A wire network of four cells at flux 1/2 per square

· · 1 · ·
2 3 3 4 4

Equal digits mark the unit squares of one cell, and thin wires follow the cells' outlines. With f = 1/2 flux quanta per square, bound the lowest eigenvalue λ of (−i d/ds − a)², where a is the vector potential along a wire and junctions are Kirchhoff. In a superconductor, λ sets the Little–Parks shift of Tc.

Bounds are rounded outwards (lower ones down, upper ones up). Percentages come from the printed bounds.

From the picture's lower left corner, the junctions are at A(1, 1), B(2, 1), C(3, 1), D(1, 0), E(3, 0). A ring of length P whose flux is δ from an integer costs at least (2πδ/P)². Share out each wire's kinetic energy among rings:

cells enclosed | wires | P | flux | level | share | share×level ≥
1, 3 | AB AD BC′ CE DE | 8 | 3/2 | π²/64 | 1/3 | 0.0514
2, 3, 4 | AB AD′ BC CE′ DE | 12 | 5/2 | π²/144 | 2/3 | 0.0456

No wire's shares may exceed 1 in all, and each wire collects share×level from every ring through it. The phase θ is for later.

wire | cells beside it | ℓ | θ = 2πf∫x dy | share used | cost per probability
AB | 3 | 1 | 0 | 1 | 0.0514 + 0.0456 = 0.0970
AD | 2, 3 | 1 | −π | 1/3 | 0.0514
AD′ | 2 | 3 | 0 | 2/3 | 0.0456
BC | 1, 3 | 1 | 0 | 2/3 | 0.0456
BC′ | 1 | 3 | −π | 1/3 | 0.0514
CE | 3, 4 | 1 | −3π | 1/3 | 0.0514
CE′ | 4 | 5 | −5π | 2/3 | 0.0456
DE | 3 | 2 | 0 | 1 | 0.0514 + 0.0456 = 0.0970

The cheapest wire bounds the whole, so λ ≥ 0.0456, set by AD′, BC and CE′. From above, London's trial state has constant modulus. If its phase winds (0, 1, 1, 1) times around the cells, its loop currents 2πj obey Kirchhoff's equations, with lengths as resistances and winding − flux as the source:

4j₁ − j₃ = −1/2
4j₂ − j₃ = 1 − 1/2
−j₁ − j₂ + 6j₃ − j₄ = 1 − 1
−j₃ + 6j₄ = 1 − 1

Thus j = (−1, 1, 0, 0)/8, and Σj×(right side) = 1/8. Times 4π², over the total length 17, this gives λ ≤ 0.2903. The windings (0, 0, 1, 1) give the next-lowest value, 0.3175.

Solving on each wire gives an exact count. The levels below k² number Σ⌊kℓ/π⌋ plus the negative pivots of the Hermitian matrix with diagonal Σ cot kℓ and off-diagonals −Σexp(iθ)/sin kℓ.

Here every kℓ is below π, so only the pivots count.

k | pivots, A to E | count
0.3466 | 6.12, 4.71, 5.29, 3.86, 3.4×10⁻⁵ | 0
0.3467 | 6.12, 4.71, 5.28, 3.86, −0.0021 | 1

The count gives 0.120131 ≤ λ ≤ 0.120201. The rings reach 38% of that upper bound, and London's exceeds it by 142%.

The three methods at this and other fields:

flux f | rings' bound, best shares | λ | London's bound | windings
1/20 | 0.0110 | 0.0154 to 0.0155 | 0.0156 | (0, 0, 0, 0)
1/10 | 0.0443 | 0.0616 to 0.0617 | 0.0621 | (0, 0, 0, 0)
1/5 | 0.0769 | 0.169 to 0.170 | 0.191 | (0, 0, 1, 0)
3/10 | 0.102 | 0.203 to 0.204 | 0.211 | (0, 0, 1, 1)
2/5 | 0.0535 | 0.141 to 0.142 | 0.202 | (0, 0, 1, 1)
1/2 | 0.0474 | 0.120131 to 0.120201 | 0.291 | (0, 1, 1, 1)